LiHe⁴⁺ at a bond length of 1 in a trap: bounding the mean square distance from the axis from both sides by a moment bootstrap

An electron moves around two fixed nuclei on the z axis: A, of charge 3, at z = −0.5, and B, of charge 2, at z = 0.5. Its distances are a from A, b from B and r from the origin. A harmonic trap of frequency 10 is centred on the origin. E is the ground-state energy. In atomic units, without the constant Coulomb energy between A and B,
  H = −∇²/2 + V, with V = −3/a − 2/b + 50r².
Take it as known from a trial state that E ≤ 4.71721. The trial state's other means are not bounds, however. The task is to bound the mean square distance from the axis in the exact state, without a basis set.

Use the prolate spheroidal coordinates λ = a + b and μ = a − b, and let p = λ² − μ², so that λ ≥ 1, −1 ≤ μ ≤ 1 and V = 25(−1 + λ² + μ²)/2 − 10λ/p + 2μ/p. The lowest state is unique and has no nodes, so it is a function of λ and μ. With Δ = ∇²,
  |∇λ|² = 4(λ² − 1)/p, |∇μ|² = 4(1 − μ²)/p, ∇λ·∇μ = 0, Δλ = 8λ/p, Δμ = −8μ/p.
The quantity to bound is the mean of O = −1/4 + λ²/4 + μ²/4 − λ²μ²/4. In the trial state, which comes from a large variational calculation, this mean is about 0.082 (computed).

Let ψ be the lowest state, ⟨X⟩ the mean of X with weight |ψ|², and g = ∇ ln ψ. For any function f, ⟨f(H − E)⟩ = 0, which after integrating by parts reads
  ⟨f|g|²/2 + f(V − E) − Δf/4⟩ = 0.
For any vector field Y, integrating by parts gives
  ⟨Y·g + div Y/2⟩ = 0,
where div(h∇v) = ∇h·∇v + hΔv. Here Y and ∇f must stay bounded near the charges, have no jumps, and grow at most like a power, so that no boundary term is left. The bootstrap keeps a few of these identities, forgets that they come from a wave function, and allows any probability distribution of the configuration and of g that satisfies them. The bound is the most extreme mean of any allowed distribution. An identity that this distribution already satisfies can't improve it alone. One that it violates may not either, if other distributions tie with it. To prove a bound, add the identities with multipliers, so that f and Y become sums. Completing the square in g gives
  ⟨f(V − E) − Δf/4 + div Y/2 − |Y|²/(2f)⟩ ≤ 0, provided that f ≥ 0.
As f ≥ 0, this stays true with E raised to 4.71721. Call the function in these brackets U. Then if O + U ≥ C everywhere, ⟨O⟩ ≥ C, and if O − U ≤ C everywhere, ⟨O⟩ ≤ C. “Proved” means that this was verified rigorously for all configurations by Bernstein subdivision. Proved bounds are rounded outwards. Limits are for ε → 0⁺, and a vanishing probability can still add to a mean that is large there. The distributions are rounded, so they meet even the kept identities only to within about 3% of their terms.

Each round scans a list of 26 simple identities (27 for the upper bound) for single additions, taking each f with its matching Y. It also looks for groups, by adding all the identities up to some degree and, if they gain, dropping the least useful in turn. It sets aside additions that gain too little, are numerically doubtful, or would bring more than 6 new identities or 14 in all. Of the rest it keeps the one with the largest estimate of ln(old gap/new gap)/(n + 1), even if another has a better bound. Here n is the number of identities added, and the gap is to the trial state's mean of O. Any other additions shown are picked afterwards, and only if their bounds are worse and don't nearly tie. The tests on the distributions also come afterwards, and play no part in the choice.

First the lower bound. Start with (1) and (2):
  (1) f = 1: ⟨|g|²⟩/2 + 25⟨−1 + λ² + μ²⟩/2 − 10⟨λ/p⟩ + 2⟨μ/p⟩ − E = 0.
  (2) Y = ∇λ: ⟨∇λ·g⟩ + 4⟨λ/p⟩ = 0.
These alone give nothing beyond the range of O itself (computed).

Round 1. Some of the candidate identities:
  (3) Y = μ²∇λ: ⟨μ²∇λ·g⟩ + 4⟨λμ²/p⟩ = 0.
  (4) f = μ: ⟨μ|g|²⟩/2 + 2⟨μ/p⟩ − 10⟨λμ/p⟩ + 2⟨μ²/p⟩ + 25⟨μ(−1 + λ² + μ²)⟩/2 − E⟨μ⟩ = 0.
  (5) Y = μ∇λ: ⟨μ∇λ·g⟩ + 4⟨λμ/p⟩ = 0.
  (6) f = λ: ⟨λ|g|²⟩/2 − 2⟨λ/p⟩ − 10⟨λ²/p⟩ + 25⟨λ(−1 + λ² + μ²)⟩/2 + 2⟨λμ/p⟩ − E⟨λ⟩ = 0.
  (7) Y = λ∇λ: ⟨λ∇λ·g⟩ + 6⟨λ²/p⟩ − 2⟨1/p⟩ = 0.
  (8) f = μ²: ⟨μ²|g|²⟩/2 − 2⟨(1 − μ²)/p⟩ + 4⟨μ²/p⟩ − 10⟨λμ²/p⟩ + 2⟨μ³/p⟩ + 25⟨μ²(−1 + λ² + μ²)⟩/2 − E⟨μ²⟩ = 0.
  (9) Y = λμ∇μ: ⟨λμ∇μ·g⟩ + 2⟨λ/p⟩ − 6⟨λμ²/p⟩ = 0.
Adding identities to those kept so far would give (computed):
  (4) and (5): no gain (meaning under about 1% of what is left to gain)
  (6) and (7): no gain
  (3) and (8): ⟨O⟩ ≥ 0.028
  (9): no gain
Keep (3) and (8). Leaving one of them out would give, for example (computed):
  (3) alone: no gain
  (8) alone: ⟨O⟩ ≥ 0.023
With f = 0.0042 + 0.008μ² and Y = (0.03 + 0.006μ²)∇λ, ⟨O⟩ ≥ 0.026 is proved.
The allowed distribution with the smallest ⟨O⟩ is about this one (computed), which no wave function has:
  probability 0.76 at λ = 1.072, μ = −0.05 (0.51 from A), with g = −7.11∇λ
  probability 0.24 at λ = 1.19, μ = −1 (on the axis, 0.095 from A), with g = −2.95∇λ

Round 2. Some of the candidate identities, tested on this distribution with E = 4.71721:
  (10) f = λ²: ⟨λ²|g|²⟩/2 − 2⟨(λ² − 1)/p⟩ − 4⟨λ²/p⟩ − 10⟨λ³/p⟩ + 25⟨λ²(−1 + λ² + μ²)⟩/2 + 2⟨λ²μ/p⟩ − E⟨λ²⟩ = 0.
    Here the left side is 17.4 − 0.7 − 6.3 − 17.9 + 7.7 − 1.7 − 5.7 ≈ −7.2.
  (11) Y = λ²∇λ: ⟨λ²∇λ·g⟩ + 8⟨λ³/p⟩ − 4⟨λ/p⟩ = 0.
    Here the left side is −7.2 + 14.3 − 5.6 ≈ 1.5.
  (7) as above.
    Here the left side is −6.38 + 9.47 − 2.48 ≈ 0.61.
  (12) Y = ∇μ: ⟨∇μ·g⟩ − 4⟨μ/p⟩ = 0.
    Here the left side is 0 + 2.44 ≈ 2.44.
  (13) Y = μ∇μ: ⟨μ∇μ·g⟩ + 2⟨1/p⟩ − 6⟨μ²/p⟩ = 0.
    Here the left side is 0 + 2.48 − 3.47 ≈ −0.99.
  (5) as above.
    Here the left side is 2.97 − 2.89 ≈ 0.08.
Adding identities to those kept so far would give (computed):
  (10) and (11): ⟨O⟩ ≥ 0.040
  (7): ⟨O⟩ ≥ 0.042
  (12): ⟨O⟩ ≥ 0.032
  (13): ⟨O⟩ ≥ 0.033
  (5): no gain
Keep (7). With f = 0.0073 + 0.004μ² and Y = (0.014 + 0.026λ − 0.01μ²)∇λ, ⟨O⟩ ≥ 0.041 is proved.
The allowed distribution with the smallest ⟨O⟩ is about this one (computed), which no wave function has:
  probability 0.93 at λ = 1.088, μ = −0.09 (0.50 from A), with g = −5.76∇λ
  probability 0.06 at λ = 1.144, μ = −1 (on the axis, 0.072 from A), with g = −2.99∇λ
  probability 0.005 at λ = 1.16, μ = −1 (on the axis, 0.080 from A), with g = −3.02∇λ
  probability 0.005 at λ = 3.7, μ = −1 (on the axis, 1.4 from A), with g = −8.87∇λ

Round 3. Some of the candidate identities, tested on this distribution with E = 4.71721:
  (5) as above.
    Here the left side is 1.26 − 1.27 ≈ −0.01.
  (14) Y = λ∇μ: ⟨λ∇μ·g⟩ − 4⟨λμ/p⟩ = 0.
    Here the left side is 0 + 1.27 ≈ 1.27.
  (13) as above.
    Here the left side is 0 + 2.00 − 1.29 ≈ 0.71.
  (6) as above.
    Here the left side is 14.7 − 2.2 − 12.2 + 6.8 − 0.6 − 5.2 ≈ 1.3.
  (15) Y = μ²∇μ: ⟨μ²∇μ·g⟩ + 4⟨μ/p⟩ − 8⟨μ³/p⟩ = 0.
    Here the left side is 0 − 1.12 + 1.68 ≈ 0.56.
  (9) as above.
    Here the left side is 0 + 2.20 − 1.49 ≈ 0.71.
  (10) as above.
    Here the left side is 23.7 − 0.4 − 4.9 − 13.5 + 15.8 − 0.7 − 5.9 ≈ 14.1.
Adding identities to those kept so far would give (computed):
  (5): no gain
  (14): ⟨O⟩ ≥ 0.044
  (6), (9), (10), (13), (14) and (15): ⟨O⟩ ≥ 0.063
Keep (6), (9), (10), (13), (14) and (15). Leaving one of them out would give, for example (computed):
  (6), (9), (13), (14) and (15) alone: ⟨O⟩ ≥ 0.059
  (6), (10), (13), (14) and (15) alone: ⟨O⟩ ≥ 0.054
With f = 0.0463 − 0.045λ + 0.012λ² + 0.0135μ² and Y = (0.057 − 0.01λ + 0.029μ²)∇λ + (0.004λ + 0.12μ − 0.09λμ + 0.007μ²)∇μ, ⟨O⟩ ≥ 0.0622 is proved.
The allowed distribution with the smallest ⟨O⟩ is about this one (computed), which no wave function has:
  probability 0.515 at λ = 1.072, μ = −0.26 (0.41 from A), with g = −3.78∇λ + 0.11∇μ
  probability 0.22 at λ = 1.08, μ = 0.28 (0.40 from B), with g = −3.8∇λ − 0.88∇μ
  probability 0.15 at λ = 1.38, μ = −0.5 (0.44 from A), with g = −4.84∇λ − 0.9∇μ
  probability 0.045 at λ = 1.26, μ = 1 (on the axis, 0.13 from B), with g = −3.31∇λ − 0.84∇μ
  probability 0.035 at λ = 1.521, μ = −0.16 (0.68 from A), with g = −7.13∇λ − 1.5∇μ
  probability 0.035 at λ = 1.09, μ = −1 (on the axis, 0.045 from A), with g = −3∇λ + 0.42∇μ

Round 4. Some of the candidate identities, tested on this distribution with E = 4.71721:
  (4) as above.
    Here the left side is −2.14 − 0.45 + 2.44 + 0.67 − 0.98 + 0.67 ≈ 0.21.
  (5) as above.
    Here the left side is 0.846 − 0.977 ≈ −0.131.
  (16) Y = μ³∇μ: ⟨μ³∇μ·g⟩ + 6⟨μ²/p⟩ − 10⟨μ⁴/p⟩ = 0.
    Here the left side is 0.01 + 2.00 − 2.72 ≈ −0.71.
  (17) Y = λμ²∇λ: ⟨λμ²∇λ·g⟩ + 6⟨λ²μ²/p⟩ − 2⟨μ²/p⟩ = 0.
    Here the left side is −1.90 + 2.65 − 0.67 ≈ 0.08.
  (18) Y = λμ∇λ: ⟨λμ∇λ·g⟩ + 6⟨λ²μ/p⟩ − 2⟨μ/p⟩ = 0.
    Here the left side is 1.09 − 1.61 + 0.45 ≈ −0.07.
Adding identities to those kept so far would give (computed):
  (4) and (5): ⟨O⟩ ≥ 0.0632
  (5): no gain
  (16) and (17): ⟨O⟩ ≥ 0.0724
  (18): no gain
  (16): ⟨O⟩ ≥ 0.0675
  (17): ⟨O⟩ ≥ 0.0635
Keep (16) and (17). With f = 0.08922 − 0.024λ + 0.005λ² − 0.0123μ² and Y = (0.0752 + 0.146λ + 0.0203μ² − 0.07λμ²)∇λ + (0.0186λ + 0.2μ − 0.11λμ + 0.009μ² − 0.07μ³)∇μ, ⟨O⟩ ≥ 0.072 is proved.

Now the upper bound. Start with (1) and (2).
With f = 0.033 and Y = 0.1∇λ, ⟨O⟩ ≤ 0.248 is proved.
The allowed distribution with the largest ⟨O⟩ is about this one (computed), which no wave function has:
  probability 0.943 at λ = 1.43, μ = 0 (in the midplane), with g = −3.03∇λ
  probability 0.057 at λ = 1.03, μ = −1 (on the axis, 0.015 from A), with g = −3.03∇λ

Round 1. Some of the candidate identities, tested on this distribution with E = 4.71721:
  (17) as above.
    Here the left side is −0.71 + 5.96 − 1.87 ≈ 3.38.
  (6) as above.
    Here the left side is 13.7 − 3.2 − 19.4 + 18.4 − 1.9 − 6.6 ≈ 1.0.
  (7) as above.
    Here the left side is −9.1 + 11.6 − 2.8 ≈ −0.3.
  (5) as above.
    Here the left side is 0.69 − 3.86 ≈ −3.17.
Adding identities to those kept so far would give (computed):
  (17): ⟨O⟩ ≤ 0.193
  (6) and (7): ⟨O⟩ ≤ 0.236
  (5): ⟨O⟩ ≤ 0.210
Keep (17). With f = 0.022 and Y = (0.04 + 0.04λμ²)∇λ, ⟨O⟩ ≤ 0.195 is proved.
The allowed distribution with the largest ⟨O⟩ is about this one (computed), which no wave function has:
  probability 1 at λ = 1.33, μ = 0 (in the midplane), with g = −1.82∇λ

Round 2. Some of the candidate identities, tested on this distribution with E = 4.71721:
  (14) as above.
    Here the left side is 0 + 0 ≈ 0.00.
  (12) as above.
    Here the left side is 0 + 0 ≈ 0.00.
  (6) as above.
    Here the left side is 3.8 − 1.5 − 10.0 + 12.8 + 0 − 6.3 ≈ −1.2.
  (7) as above.
    Here the left side is −4.21 + 6.00 − 1.13 ≈ 0.66.
  (19) f = λ³: ⟨λ³|g|²⟩/2 − 6⟨λ(λ² − 1)/p⟩ − 6⟨λ³/p⟩ − 10⟨λ⁴/p⟩ + 25⟨λ³(−1 + λ² + μ²)⟩/2 + 2⟨λ³μ/p⟩ − E⟨λ³⟩ = 0.
    Here the left side is 6.8 − 3.5 − 8.0 − 17.7 + 22.6 + 0 − 11.1 ≈ −10.9.
  (20) Y = λ³∇λ: ⟨λ³∇λ·g⟩ + 10⟨λ⁴/p⟩ − 6⟨λ²/p⟩ = 0.
    Here the left side is −7.4 + 17.7 − 6.0 ≈ 4.3.
Adding identities to those kept so far would give (computed):
  (14): no gain
  (12): no gain
  (6) and (7): ⟨O⟩ ≤ 0.145
  (19) and (20): ⟨O⟩ ≤ 0.140
Keep (19) and (20). Leaving one of them out would give, for example (computed):
  (19) alone: no gain
With f = 0.009λ³ − 0.0055 and Y = (−0.044 + 0.036λ³ + 0.032λμ²)∇λ, ⟨O⟩ ≤ 0.141 is proved.
The allowed distribution with the largest ⟨O⟩ is about this one (computed), which no wave function has:
  probability 0.623 at λ = 1.372, μ = −0.03 (0.67 from A), with g = −2.76∇λ
  probability 0.29 at λ = 1.01, μ = 0 (in the midplane), with g = 1.83∇λ
  probability 0.087 at λ = 1.38, μ = −1 (on the axis, 0.19 from A), with g = −5.22∇λ
  probability 0.8ε at λ = 1, μ = ε − 1 (at A), with g = −6.86∇λ

Round 3. Some of the candidate identities, tested on this distribution with E = 4.71721:
  (5) as above.
    Here the left side is 1.91 − 2.19 ≈ −0.28.
  (14) as above.
    Here the left side is 0 + 2.19 ≈ 2.19.
  (13) as above.
    Here the left side is 0 + 2.22 − 2.98 ≈ −0.76.
  (12) as above.
    Here the left side is 0 + 2.02 ≈ 2.02.
  (11) as above.
    Here the left side is −9.5 + 14.4 − 5.1 ≈ −0.2.
Adding identities to those kept so far would give (computed):
  (5): no gain
  (14): ⟨O⟩ ≤ 0.138
  (13): no gain
  (12): ⟨O⟩ ≤ 0.138
  (11): ⟨O⟩ ≤ 0.123
Keep (11). With f = 0.0095λ³ − 0.0072 and Y = (−0.005 − 0.09λ² + 0.09λ³ + 0.027λμ²)∇λ, ⟨O⟩ ≤ 0.125 is proved.
The allowed distribution with the largest ⟨O⟩ is about this one (computed), which no wave function has:
  probability 0.71 at λ = 1.13, μ = 0 (in the midplane), with g = −1.53∇λ
  probability 0.24 at λ = 1.49, μ = 0 (in the midplane), with g = −3.84∇λ
  probability 0.033 at λ = 1.052, μ = −1 (on the axis, 0.026 from A), with g = −7.4∇λ
  probability 0.017 at λ = 1.53, μ = −1 (on the axis, 0.27 from A), with g = −5.52∇λ

Round 4. Some of the candidate identities, tested on this distribution with E = 4.71721:
  (13) as above.
    Here the left side is 0 + 1.97 − 1.93 ≈ 0.04.
  (14) as above.
    Here the left side is 0 + 1.38 ≈ 1.38.
  (8) as above.
    Here the left side is 4.65 − 1.33 + 1.29 − 3.45 − 0.64 + 0.95 − 0.24 ≈ 1.23.
  (3) as above.
    Here the left side is −1.35 + 1.38 ≈ 0.03.
  (15) as above.
    Here the left side is 0 − 1.29 + 2.58 ≈ 1.29.
  (6) as above.
    Here the left side is 12.0 − 2.3 − 13.2 + 9.5 − 0.7 − 5.8 ≈ −0.5.
  (7) as above.
    Here the left side is −5.69 + 7.93 − 1.97 ≈ 0.27.
  (12) as above.
    Here the left side is 0 + 1.29 ≈ 1.29.
  (9) as above.
    Here the left side is 0 + 2.27 − 2.07 ≈ 0.20.
Adding identities to those kept so far would give (computed):
  (6) and (7): ⟨O⟩ ≤ 0.121
  (12): ⟨O⟩ ≤ 0.122
  (7): ⟨O⟩ ≤ 0.122
  (3), (8), (9), (13), (14) and (15): ⟨O⟩ ≤ 0.098
Keep (3), (8), (9), (13), (14) and (15). Leaving one of them out would give, for example (computed):
  (3), (8), (13), (14) and (15) alone: ⟨O⟩ ≤ 0.112
  (3), (8), (9), (13) and (14) alone: ⟨O⟩ ≤ 0.102
With f = −0.007 + 0.009μ² + 0.00885λ³ and Y = (0.012 − 0.1λ² − 0.03μ² + 0.09λ³ + 0.0611λμ²)∇λ + (0.0015λ − 0.1496μ + 0.15λμ + 0.005μ²)∇μ, ⟨O⟩ ≤ 0.0988 is proved.

Together, 0.072 ≤ ⟨O⟩ ≤ 0.0988.